Barta's bound for the Heisenberg model on a 10-site fragment of the square lattice

For 10 spins 1/2, H = Σ Sᵢ·Sⱼ over 13 bonds: 1–4, 2–3, 2–5, 3–4, 3–6, 4–7, 5–6, 5–8, 6–7, 6–9, 7–10, 8–9, 9–10. Bound the lowest energy E with total Sᶻ = 0, and the step from E to the lowest energy with Sᶻ = 1.

Bounds are rounded outwards (lower ones down, upper ones up) unless marked “about”. Errors and the step's range come from the printed bounds.

Rotating the sublattice {1,3,5,7,9} by π about z (Marshall) makes every exchange element −1/2, so E ≥ min Hψ/ψ for any ψ > 0 on the 252 configurations with 5 spins down. By Lieb–Mattis the ground state has spin (5 − 5)/2 = 0, so E is its energy. If a counts antiparallel bonds, ψ = 1 has Hψ/ψ = 3.25 − a. As a is at most 13 and averages 13×2×5×5/(10×9) = 65/9, −9.75 ≤ E ≤ −3.972.

Take ψ = tᵃ with t = 1.3. Exchanging an antiparallel bond's spins adds −½t^(the change in a) to the diagonal energy. The worst configuration at each a:
a | configurations | down spins of the worst | Hψ/ψ
13 | 2 | {1,3,5,7,9} | −3.25 − ½(t⁻² + 6t⁻³ + 2t⁻⁴ + 4t⁻⁵) ≥ −5.801
11 | 2 | {3,4,5,7,9} | −2.25 − ½(t² + 2t⁻¹ + 6t⁻³ + 2t⁻⁵) ≥ −5.500
10 | 22 | {1,2,6,7,8} | −1.75 − ½(t + 2 + 4t⁻¹ + 3t⁻³) ≥ −5.622
9 | 22 | {1,2,6,7,9} | −1.25 − ½(3t + 2 + 4t⁻¹) ≥ −5.739
8 | 52 | {1,3,5,6,9} | −0.75 − ½(t⁵ + t + 2 + 4t⁻¹) ≥ −5.795
7 | 76 | {1,2,5,6,7} | −0.25 − ½(2t³ + 3t + 2) ≥ −5.397
6 | 36 | {3…7} | 0.25 − ½(t⁵ + t³ + t² + 2t + t⁻¹) ≥ −5.235
5 | 30 | {1,5,6,8,9} | 0.75 − ½(4t³ + t²) ≥ −4.489
4 | 10 | {1,3,4,6,7} | 1.25 − ½(4t³) ≥ −3.144
So E ≥ −5.801. Raising t worsens the row a = 8, and lowering it a = 13. Numerically, those values of a hold 14% and 25% of the true state's weight.

For comparison, H is the sum of the stars of 1 and 3 bonds around {1,3,5,7,9}, with the minima −(1 + 2)/4 and −(3 + 2)/4, so E ≥ −0.75 − 4×1.25 = −5.75.

The eigenvector certifies −5.24277 ≤ E ≤ −5.24276. Barta's and Rayleigh's bounds, each optimized, with parameters counted after symmetry and errors relative to that upper end:
  tᵃ (1 parameter): −5.798 (11%) and −5.056 (3.6%)
  a factor per bond (7 parameters): −5.564 (6.1%) and −5.170 (1.4%)
  + pairs at distance 2 (17 parameters): −5.447 (3.9%) and −5.199 (0.83%)
  + all pairs (20 parameters): −5.374 (2.5%) and −5.220 (0.43%)
Rayleigh's best t is about 1.431, and at its unrounded value Barta's bound is about −7.0.

With 4 spins down, such functions give [−4.992, −4.78]. So by them alone the singlet–triplet gap lies between −4.992 + 5.22 = 0.228 and −4.78 + 5.374 = 0.594. That sector's eigenvector certifies [−4.79859, −4.79858], and the two eigenvectors narrow the difference to [0.44417, 0.44419].